A nuclear rotor with two frozen quasiparticles at spin 7: bounds from sums of squares

A rigid core with rotational constants a_k = 4, 3, 12 carries a fixed angular momentum j = (9/2, 0, 13/2). Its energy is Σ a_k (S_k − j_k)², less the constant 588. On the 15 states of S = 7, with [S_x, S_y] = iS_z,
H = 4 S_x² + 3 S_y² + 12 S_z² − 36 S_x − 156 S_z.
Bound the lowest eigenvalue E.

Bounds are rounded outwards (lower ones down, upper ones up). Gaps and percentages come from the printed numbers, unless stated otherwise.

A coherent state along the unit vector n has ⟨S_x²⟩ = 45.5 n_x² + 3.5, so ⟨H⟩ = 182 n_x² + 136.5 n_y² + 546 n_z² − 252 n_x − 1092 n_z + 66.5. At n = (0.484, 0, √0.765744), E ≤ −550.31. At the unrounded minimum the curvatures of ⟨H⟩/S are 61.32 and 98.72, so harmonic fluctuations would lower its −550.312 by (√98.72 − √61.32)²/4, to −551.420 (uncertified). With m the projection on the unrounded best n, the states m = 6 and 5 lie 80.0 and 171 above m = 7, and |⟨7|H|5⟩| ≈ 13.7. Mixing m ≥ 5 gives E ≤ −551.426, m ≥ 3 gives E ≤ −551.466 and m ≥ −1 gives E ≤ −551.467.

Berezin–Lieb. H is an integral over coherent-state projectors, which resolve the identity, of a function found by S_x → 8 n_x and S_x² → 8·8.5 n_x² − 4. So E is at least that function's minimum on the sphere. The function is 272 n_x² + 204 n_y² + 816 n_z² − 288 n_x − 1248 n_z − 76. Adding −34 (n² − 1) and completing squares, E ≥ −76 + 34 − 144²/238 − 624²/782 ≥ −627.05.

Real squares. Adding 0.4 times the Casimir S_x² + S_y² + S_z² = 56 gives H + 22.4 = 4.4 S_x² + 3.4 S_y² + 12.4 S_z² − 36 S_x − 156 S_z. Completing each square, E ≥ −22.4 − 18²/4.4 − 78²/12.4 ≥ −586.69. Equality would need the sharp values S_x ≈ 4.09, S_y = 0 and S_z ≈ 6.29, against ΔS_x ΔS_y ≥ |⟨S_z⟩|/2 ≈ 3.145.

Complex squares are positive too, and bring in the commutators:
A = 4.59 S_x + 2.97 iS_y − 15.71, A†A = 21.0681 S_x² + 8.8209 S_y² − 144.2178 S_x − 13.6323 S_z + 246.8041,
B = 12.59 S_z − 4.58 iS_y − 76.515, B†B = 20.9764 S_y² + 158.5081 S_z² − 57.6622 S_x − 1926.6477 S_z + 5854.545225.
With 0.59 times the Casimir,
H + 33.04 = 4.59 S_x² + 3.59 S_y² + 12.59 S_z² − 36 S_x − 156 S_z = A†A/4.59 + B†B/12.59 + r S_y² − 15.71²/4.59 − 76.515²/12.59,
where r = 3.59 − 2.97²/4.59 − 4.58²/12.59 ≈ 0.0021 > 0. So E ≥ −33.04 − 15.71²/4.59 − 76.515²/12.59 ≥ −551.83.

Diagonalization gives E ≤ −551.46784, which is about 1.16 below the best coherent state's −550.312. Gaps are shares of that 1.16. The ground state's unrounded moments give ⟨A†A/4.59⟩ ≈ 0.14, ⟨B†B/12.59⟩ ≈ 0.21 and ⟨r S_y²⟩ ≈ 0.0093. The harmonic estimate is too high by 4.1%. The best sums of squares of polynomials of degree d in the spin give these bounds, beside the (uncertified) moments of their dual solutions. Each row has its own certificate, which isn't printed, so d = 1 can beat the rounded squares above.
d | operators | E ≥ | gap | ⟨S_x²⟩ | ⟨S_y²⟩ | ⟨S_z²⟩ | ⟨S_x⟩ | ⟨S_z⟩ | time
1 | 4 | −551.81532 | 30% | 13.70 | 4.70 | 37.59 | 3.43 | 6.08 | 20 ms
2 | 9 | −551.46785 | 0.00086% | 13.85 | 4.39 | 37.76 | 3.42 | 6.09 | 70 ms
exact | – | −551.46785 | – | 13.85 | 4.39 | 37.76 | 3.42 | 6.09 | –

For other spins, with the linear terms multiplied by S/7, the energy, that scale and each method's gap are below. The row S = 7 uses the figures above, and the others unrounded ones.
S | E ≤ | scale | Berezin–Lieb | real squares | d = 1 | d = 2
7/2 | −130.32 | 0.415 | 9184% | 4020% | 74% | ≤0.01%
7 | −551.46 | 1.16 | 6516% | 3036% | 30% | 0.00086%
14 | −2266.49 | 2.70 | 5609% | 2684% | 14% | ≤0.01%
28 | −9187.38 | 5.82 | 5220% | 2528% | 6.5% | ≤0.01%